Which solvable potential comes closest to a regularized Yukawa well in five dimensions?

In the continuum in five dimensions, H = −∇² + V(r) (ħ = 1, mass ½), with V(r) = −20(e^(−r) − e^(−3r))/r. With n radial nodes, bound the level (n = 0, ℓ = 0) by pointwise comparison with solvable potentials. Errors, in brackets, are relative to the binding energy.

Bounds are rounded outwards (lower ones down, upper ones up). Errors and the gap come from the printed numbers.

Let U be V plus the centrifugal term. If U − W ≥ c everywhere, min–max puts each level above c plus W's level, and U − W ≤ c puts it below. Each c is proved in interval arithmetic, for rounded parameters. Only some of the forms tried are listed. On each side the last is the best, leaving aside any that barely improves on a simpler one. Errors are measured from the middle of the node count's interval.

For n = 0, ℓ = 0, U = −20(e^(−r) − e^(−3r))/r + 2/r², and a validated node count gives −2.148 < E < −2.147.
- The Pöschl–Teller form, W = α²s(s − 1)/sinh²(αr) − α²b(b + 1) sech²(αr), has the level −α²(b − s − 2n)² if b > s + 2n. With α = 1.3, s = 1.76 and b = 2.66: W = 2.260544/sinh²(1.3r) − 16.453164 sech²(1.3r) and U − W ≥ −0.948, tightest at r ≈ 0.45 and 1.2. Adding −(1.3·0.9)² ≈ −1.369 gives E ≥ −2.32 (8.0%).
- Pöschl–Teller, with α = 1.2, s = 2 and b = 3.11: W = 2.88/sinh²(1.2r) − 18.406224 sech²(1.2r) and U − W ≤ 0.067, tightest at r ≈ 0.85 and 5.0. Adding −(1.2·1.11)² ≈ −1.774 gives E ≤ −1.70 (21%).
- The Kratzer form, W = s(s − 1)/r² − b/r, has the level −b²/(2n + 2s)². With s = 2.46 and b = 13.6: W = 3.5916/r² − 13.6/r and U − W ≤ 5.669, tightest at r ≈ 1.1. Adding −(13.6/4.92)² ≈ −7.641 gives E ≤ −1.97 (8.3%).
- The Eckart form, W = s(s − 1)α²/sinh²(αr) − bα coth(αr), has the level −b²/(2n + 2s)² − α²(n + s)² if b > 2α(n + s)². With α = 0.58, s = 2.65 and b = 17: W = 1.470909/sinh²(0.58r) − 9.86 coth(0.58r) and U − W ≤ 10.621, tightest at r ≈ 1.3. Adding −(17/5.3)² − 1.537² ≈ −12.6507 gives E ≤ −2.02 (5.9%).
The gap is 14%. This is how far the two best curves lie from U:
r | 0.37 | 0.63 | 1 | 1.6 | 2.3
probability inside r | 2% | 15% | 48% | 86% | 98%
Pöschl–Teller, below | 0.148 | 0.135 | 0.038 | 0.159 | 0.606
Eckart, above | 0.339 | 0.058 | 0.032 | 0.039 | 0.247